Building Bazley's bound for ¹Σg⁺, ³Σu⁺ and ¹Σu⁺ in B₂⁸⁺ at R = 0.2 bohr

Two electrons move in the continuum around fixed nuclei: B(1) and B(2) are a distance R apart, where R = 0.2. In atomic units Ĥ = h₁ + h₂ + 1/r₁₂, with h = −∇²/2 − 5/r_B(1) − 5/r_B(2). Energies omit the nuclear repulsion, 25/0.2 = 125. The point group is D∞h, of whose rotations about the z axis only multiples of 45° are used to sort the states. In each of the sectors ¹Σg⁺ (totally symmetric), ³Σu⁺ (transforming like z) and ¹Σu⁺, the levels are E₀ ≤ E₁ ≤ …, with each multiplet counted once. Which configurations carry the lower bound on E₀?

Bounds are rounded outwards (lower ones down, upper ones up). Gaps and percentages come from the printed numbers.

The states of h below −2.6 are counted by the eigenvalues above 1 of its Birman–Schwinger kernel. Expanding that in 1300 Sturmians, with a bound on the rest, shows that eigenvalue number 31 is at most 0.901, so there are only 30: 6×σg + 4×σu + 4×πu + 2×πg + 2×δg + δu + φu. Gaussian orbitals |i⟩ approximate those, and 2×σu + 2×πu + 3×σg + δg + πg more, marked °, allow for correlation. Bounds on their residuals prove h ≥ Σ eᵢ|i⟩⟨i| − 2.6(1 − P), where P projects on all 43. These are the main ones used below, with their radius about the centre of charge and their e:

orbital | √⟨r²⟩ | e
1σg | 0.234 | −36.296
1σu | 0.483 | −14.121
1πu | 0.581 | −11.853
2σg | 0.763 | −10.574
2σu | 1.2 | −5.983
3σg | 1.1 | −5.630
4σg | 1.6 | −4.961
3σu | 2.3 | −3.298
6σg | 2.8 | −2.869
5σu° | 1.4 | −0.970
7σg° | 1.5 | −0.506
3πg° | 0.81 | 0.993
8σg° | 0.77 | 1.254
6πu° | 0.42 | 18.314
9σg° | 0.40 | 22.905
6σu° | 0.35 | 23.304

Without repulsion a configuration has its bare energy, the sum of its e. A state with an electron outside P is only known to lie above −36.296 − 2.6 = −38.896, a ceiling on every bound from these orbitals. Bazley's projection restores part of the repulsion: by Cauchy–Schwarz, 1/r₁₂ is at least the operator that is (Q r₁₂ Q)⁻¹ on a set Q of configurations and 0 elsewhere, so that replacement lowers every level. A bound is set either by an eigenvalue of the matrix inside Q or by something left outside. Q starts from the lowest configuration. Each later step adds the lowest one outside if that holds the bound down, and otherwise the one that gains most at that step. The first few give a certificate: with their bare energies D on a diagonal and a rounded matrix M ≥ Q r₁₂ Q, completing squares in D + M⁻¹ − x leaves as many negative ones as there are eigenvalues below x. That is done with the exact M⁻¹ and shown rounded, without terms under 0.0005, and rounding M and x can leave it a little below the table's row for the same configurations. The conclusions use each table's last row, and not these short certificates.

¹Σg⁺ has 9·10/2 (σg⊗σg) + 6·7/2 (σu⊗σu) + 6·7/2 (πu⊗πu) + 3·4/2 (πg⊗πg) + 3·4/2 (δg⊗δg) + 1·2/2 (δu⊗δu) + 1·2/2 (φu⊗φu) = 101 configurations. From above, 128 correlated Gaussians give −68.2556, which leaves 4.3364 to recover from bare (1σg)².

added to Q | its bare energy | bound set by | E₀ ≥ | recovered
(1σg)² | −36.296 − 36.296 = −72.592 | Q's matrix | −69.244 | 77.2%
1σg 2σg | −36.296 − 10.574 = −46.870 | Q's matrix | −69.143 | 79.5%
1σg 9σg° | −36.296 + 22.905 = −13.391 | Q's matrix | −69.048 | 81.7%
1σg 7σg° | −36.296 − 0.506 = −36.802 | Q's matrix | −69.000 | 82.8%
1σg 4σg | −36.296 − 4.961 = −41.257 | Q's matrix | −68.937 | 84.3%
1σg 6σg | −36.296 − 2.869 = −39.165 | Q's matrix | −68.869 | 85.9%
1πu 6πu° | −11.853 + 18.314 = 6.461 | Q's matrix | −68.848 | 86.3%
all 101 |  | Q's matrix | −68.507 | 94.2%

For the first three, with x = −69.064:

rows of M | rows of M⁻¹, to four decimals | diagonal of D + M⁻¹ − x
0.300  −0.083  −0.048 | 3.5421  0.4422  0.5402 | 0.0141
−0.083  0.737  −0.059 | 0.4422  1.4299  0.2909 | 23.6239
−0.048  −0.059  0.363 | 0.5402  0.2909  2.8735 | 58.5465

The quadratic form is about 58.547(v₃ + 0.009v₁ + 0.005v₂)² + 23.622(v₂ + 0.019v₁)² + 0.0009v₁². Outside Q nothing is below 1σg 3σg at −41.926, so E₀ ≥ −69.064, against the table's −69.048.

³Σu⁺ has 9·6 (σg⊗σu) + 6·3 (πu⊗πg) + 3·1 (δg⊗δu) = 75 configurations. From above, 256 correlated Gaussians give −48.2050, which leaves 2.2120 to recover from bare 1σg 1σu.

added to Q | its bare energy | bound set by | E₀ ≥ | recovered
1σg 1σu | −36.296 − 14.121 = −50.417 | Q's matrix | −48.524 | 85.6%
1σg 2σu | −36.296 − 5.983 = −42.279 | Q's matrix | −48.475 | 87.8%
1σu 2σg | −14.121 − 10.574 = −24.695 | Q's matrix | −48.448 | 89.0%
1σg 5σu° | −36.296 − 0.970 = −37.266 | Q's matrix | −48.422 | 90.2%
1σg 3σu | −36.296 − 3.298 = −39.594 | Q's matrix | −48.388 | 91.7%
1σg 6σu° | −36.296 + 23.304 = −12.992 | Q's matrix | −48.366 | 92.7%
1σu 9σg° | −14.121 + 22.905 = 8.784 | Q's matrix | −48.357 | 93.1%
all 75 |  | Q's matrix | −48.234 | 98.7%

For the first three, with x = −48.451:

rows of M | rows of M⁻¹, to four decimals | diagonal of D + M⁻¹ − x
0.529  −0.134  −0.086 | 1.9746  0.2179  0.1790 | 0.0086
−0.134  1.185  0.036 | 0.2179  0.8689  −0.0139 | 7.0409
−0.086  0.036  0.905 | 0.1790  −0.0139  1.1225 | 24.8785

The quadratic form is about 24.879(v₃ + 0.007v₁ − 0.001v₂)² + 7.041(v₂ + 0.031v₁)² + 0.0006v₁². Outside Q nothing is below 1σg 3σu at −39.594, so E₀ ≥ −48.451, against the table's −48.448.

¹Σu⁺ has 9·6 (σg⊗σu) + 6·3 (πu⊗πg) + 3·1 (δg⊗δu) = 75 configurations. From above, 256 correlated Gaussians give −47.4899, which leaves 2.9271 to recover from bare 1σg 1σu.

added to Q | its bare energy | bound set by | E₀ ≥ | recovered
1σg 1σu | −36.296 − 14.121 = −50.417 | Q's matrix | −48.174 | 76.6%
1σg 2σu | −36.296 − 5.983 = −42.279 | Q's matrix | −48.075 | 80.0%
1σg 5σu° | −36.296 − 0.970 = −37.266 | Q's matrix | −48.004 | 82.4%
1σg 3σu | −36.296 − 3.298 = −39.594 | Q's matrix | −47.913 | 85.5%
1σg 6σu° | −36.296 + 23.304 = −12.992 | Q's matrix | −47.795 | 89.6%
1σu 8σg° | −14.121 + 1.254 = −12.867 | Q's matrix | −47.774 | 90.3%
1πu 3πg° | −11.853 + 0.993 = −10.860 | Q's matrix | −47.757 | 90.9%
all 75 |  | Q's matrix | −47.642 | 94.8%

For the first three, with x = −48.012:

rows of M | rows of M⁻¹, to four decimals | diagonal of D + M⁻¹ − x
0.447  −0.160  −0.094 | 2.4345  0.3833  0.2863 | 0.0295
−0.160  1.176  −0.214 | 0.3833  0.9423  0.2189 | 6.6753
−0.094  −0.214  1.086 | 0.2863  0.2189  0.9887 | 11.7347

The quadratic form is about 11.735(v₃ + 0.024v₁ + 0.019v₂)² + 6.671(v₂ + 0.057v₁)² + 0.0011v₁². Outside Q nothing is below 1σg 3σu at −39.594, so E₀ ≥ −48.012, against the table's −48.004.

Taking out of the full Q every configuration with an orbital of one symmetry lowers the bounds by:

orbitals | ¹Σg⁺ | ³Σu⁺ | ¹Σu⁺
σg | 4.085 (to bare (1σg)²) | 2.183 (to bare 1σg 1σu) | 2.775 (to bare 1σg 1σu)
σu | 0.150 | 2.183 (to bare 1σg 1σu) | 2.775 (to bare 1σg 1σu)
πu | 0.151 | 0.028 | 0.067
πg | 0.005 | 0.028 | 0.067
δg | 0.003 | under 0.001 | under 0.001
δu | under 0.001 | under 0.001 | under 0.001
φu | under 0.001 | unused | unused

The full bounds took 8.8 s. In the vector that attains each (uncertified), the slack comes from the projected repulsion and from replacing h by e. Those two parts reach from the unrounded bound up to that vector's own true energy, and so need not add up to the gap to the Gaussians' upper bound. That gap is also given relative to the ionization energy (the ion's ground energy, from a separate trial function, less this level's upper bound: −36.295 + 68.255 = 31.960 for ¹Σg⁺, −36.295 + 48.205 = 11.910 for ³Σu⁺, −36.295 + 47.489 = 11.194 for ¹Σu⁺).

sector | leading weights | true − projected repulsion | ⟨h₁ + h₂⟩ − bare | gap
¹Σg⁺ | (1σg)² 0.998, 1σg 2σg 0.0010, 1σg 9σg° 0.00020 | 4.2690 − 4.0127 = 0.2563 | 0.0062 | 0.2514 (0.79%)
³Σu⁺ | 1σg 1σu 0.995, 1σg 2σu 0.0028, 1σg 5σu° 0.00061 | 2.1624 − 2.1364 = 0.0260 | 0.0051 | 0.0290 (0.24%)
¹Σu⁺ | 1σg 1σu 0.987, 1σg 2σu 0.0090, 1σg 5σu° 0.0021 | 2.7938 − 2.6362 = 0.1576 | 0.0078 | 0.1521 (1.4%)